Counting the levels of a sum of inverse powers

In the continuum in three dimensions, H = −∇² + V(r) (ħ = 1, mass ½), with V(r) = −4/√r + 6/r. For E = −0.46, −0.5 and −0.56, limit the number N(ℓ) of levels below E with angular momentum ℓ, and the total Σ(2ℓ + 1)N(ℓ).

Limits and their constants are rounded outwards to the digits shown (lower ones down, upper ones up), before being turned into whole counts. The tables' limits and the percentages come from the printed numbers.

In t = ln r, N(ℓ) counts the levels of −d²/dt² − q below −λ², where λ = ℓ + ½ and q = r²(E − V). At E = −0.46, q = −6r + 4r^(3/2) − 0.46r², which peaks at r ≈ 28 and vanishes at 3.71 and 45.8. As q ≤ 64.01 ≤ 8.5², only ℓ ≤ 7 can count (Hardy). Each nodal interval needs its own share of ∫q₊^p dt, where q₊ = max(q, 0) (Bargmann for p = 1, otherwise Glaser–Martin–Grosse–Thirring):
∫q₊ dt ≈ 75.659, times 1/2, gives N ≤ 37.83/λ
∫q₊² dt ≈ 3494.1, times 3/16, gives N ≤ 655.2/λ³
∫q₊⁴ dt ≈ 1.0153×10⁷, times 945/8192, gives N ≤ 1172000/λ⁷
Solvable wells in t, with y ∝ r^b, give both limits. Morse's c + A(2y − y²) has ⌈(√A − √(λ² − c))/|b| − ½⌉ levels. Pöschl and Teller's c + Ay/(1 + y)² has ⌈(√(A + b²/4) − 2√(λ² − c))/b − ½⌉ levels. A negative count means none. Interval arithmetic proves:
(a) Aimed at ℓ = 5, y = (r/28)^(5/4) allows q ≥ −24.36 + 88(2y − y²), so N ≥ ⌈7.004 − 4√(λ² + 24.36)/5⌉.
(b) Aimed at ℓ = 0, y = (r/28)^(3/2) allows q ≥ −6.98 + 70(2y − y²), so N ≥ ⌈5.077 − 2√(λ² + 6.98)/3⌉.
(c) Aimed at ℓ = 5, y = (r/26)³ allows q ≤ 10.15 + 224y/(1 + y)², so N ≤ ⌈4.514 − 2√(λ² − 10.15)/3⌉ for λ² > 10.15.
(d) Aimed at ℓ = 0, y = (r/22)³ allows q ≤ 352y/(1 + y)², so N ≤ ⌈5.774 − 2λ/3⌉.
The table has the three integral limits that depend on λ, which are to be rounded down, and the lettered ones, which are to be rounded up. Then come the range that all the limits prove, and the true N from a validated node count.
ℓ | p=1 | p=2 | p=4 | (a) | (b) | (c) | (d) | proved | N
0 | 75.7 | 5250 | 151000000 | 3.03 | 3.28 | none | 5.45 | 4–6 | 4
1 | 25.3 | 195 | 68600 | 2.87 | 3.05 | none | 4.78 | 4–5 | 4
2 | 15.2 | 41.94 | 1930 | 2.57 | 2.65 | none | 4.11 | 3–5 | 3
3 | 10.9 | 15.3 | 183 | 2.16 | 2.15 | 3.55 | 3.45 | 3–4 | 3
4 | 8.41 | 7.20 | 31.4 | 1.66 | 1.59 | 2.40 | 2.78 | 2–3 | 2
5 | 6.88 | 3.94 | 7.70 | 1.09 | 1.009 | 1.53 | 2.11 | 2 | 2
6 | 5.82 | 2.39 | 2.40 | 0.47 | 0.39 | 0.74 | 1.45 | 1 | 1
7 | 5.05 | 1.56 | 0.88 | −0.18 | −0.23 | −0.01 | 0.78 | 0 | 0
The total, 105, is bracketed by 4 + 12 + 15 + 21 + 18 + 22 + 13 = 105 and 6 + 15 + 25 + 28 + 27 + 22 + 13 = 136. For ℓ ≤ 7, Bargmann alone allows 573, and all the integrals 417. Numerically, as λ rises from ½, N drops at λ ≈ 2.04, 4.05, 5.72 and 7.26. These have Σλ ≈ 19.07 and Σλ³ ≈ 644.7, which are 50% and 98% of their Lieb–Thirring limits, 37.83 and 655.2.

At E = −0.5, q = −6r + 4r^(3/2) − 0.5r², which peaks at r ≈ 22 and vanishes at 4.00 and 36.0. As q ≤ 38.79 ≤ 6.5², only ℓ ≤ 5 can count. The integrals are about 42.667, 1209.3 and 1298700, so N ≤ 21.34/λ, 226.8/λ³ and 149900/λ⁷.
(a) Aimed at ℓ = 4, y = (r/22)^(5/4) allows q ≥ −18.04 + 56(2y − y²), so N ≥ ⌈5.486 − 4√(λ² + 18.04)/5⌉.
(b) Aimed at ℓ = 0, y = (r/22)^(3/2) allows q ≥ −7.46 + 46(2y − y²), so N ≥ ⌈4.021 − 2√(λ² + 7.46)/3⌉.
(c) Aimed at ℓ = 4, y = (r/21)⁴ allows q ≤ 12.19 + 116y/(1 + y)², so N ≤ ⌈2.239 − √(λ² − 12.19)/2⌉ for λ² > 12.19.
(d) Aimed at ℓ = 0, y = (r/19)³ allows q ≤ 184y/(1 + y)², so N ≤ ⌈4.050 − 2λ/3⌉.
ℓ | p=1 | p=2 | p=4 | (a) | (b) | (c) | (d) | proved | N
0 | 42.7 | 1820 | 19200000 | 2.06 | 2.16 | none | 3.72 | 3–4 | 3
1 | 14.3 | 67.2 | 8780 | 1.88 | 1.94 | none | 3.05 | 2–4 | 3
2 | 8.54 | 14.6 | 246 | 1.54 | 1.55 | none | 2.39 | 2–3 | 2
3 | 6.10 | 5.29 | 23.3 | 1.08 | 1.06 | 2.12 | 1.72 | 2 | 2
4 | 4.75 | 2.49 | 4.02 | 0.53 | 0.51 | 0.82 | 1.05 | 1 | 1
5 | 3.88 | 1.37 | 0.99 | −0.08 | −0.08 | 0.12 | 0.39 | 0 | 0
The total, 45, is bracketed by 3 + 6 + 10 + 14 + 9 = 42 and 4 + 12 + 15 + 14 + 9 = 54.

At E = −0.56, q = −6r + 4r^(3/2) − 0.56r², which peaks at r ≈ 16 and vanishes at 4.59 and 25.0. As q ≤ 16.65 ≤ 4.5², only ℓ ≤ 3 can count. The integrals are about 15.549, 193.764 and 38883, so N ≤ 7.775/λ, 36.34/λ³ and 4486/λ⁷.
(a) Aimed at ℓ = 2, y = (r/16)^(5/4) allows q ≥ −14.54 + 31(2y − y²), so N ≥ ⌈3.954 − 4√(λ² + 14.54)/5⌉.
(b) Aimed at ℓ = 0, y = (r/16)^(3/2) allows q ≥ −6.75 + 23(2y − y²), so N ≥ ⌈2.697 − 2√(λ² + 6.75)/3⌉.
(c) Aimed at ℓ = 2, y = (r/15)⁴ allows q ≤ 2.26 + 64y/(1 + y)², so N ≤ ⌈1.562 − √(λ² − 2.26)/2⌉ for λ² > 2.26.
(d) Aimed at ℓ = 0, y = (r/14)⁴ allows q ≤ 0.05 + 88y/(1 + y)², so N ≤ ⌈1.898 − √(λ² − 0.05)/2⌉.
ℓ | p=1 | p=2 | p=4 | (a) | (b) | (c) | (d) | proved | N
0 | 15.6 | 291 | 575000 | 0.87 | 0.93 | none | 1.68 | 1–2 | 2
1 | 5.19 | 10.8 | 263 | 0.67 | 0.69 | none | 1.16 | 1–2 | 1
2 | 3.11 | 2.33 | 7.35 | 0.30 | 0.29 | 0.57 | 0.66 | 1 | 1
3 | 2.23 | 0.85 | 0.70 | −0.19 | −0.21 | −0.01 | 0.16 | 0 | 0
The total, 10, is bracketed by 1 + 3 + 5 = 9 and 2 + 6 + 5 = 13.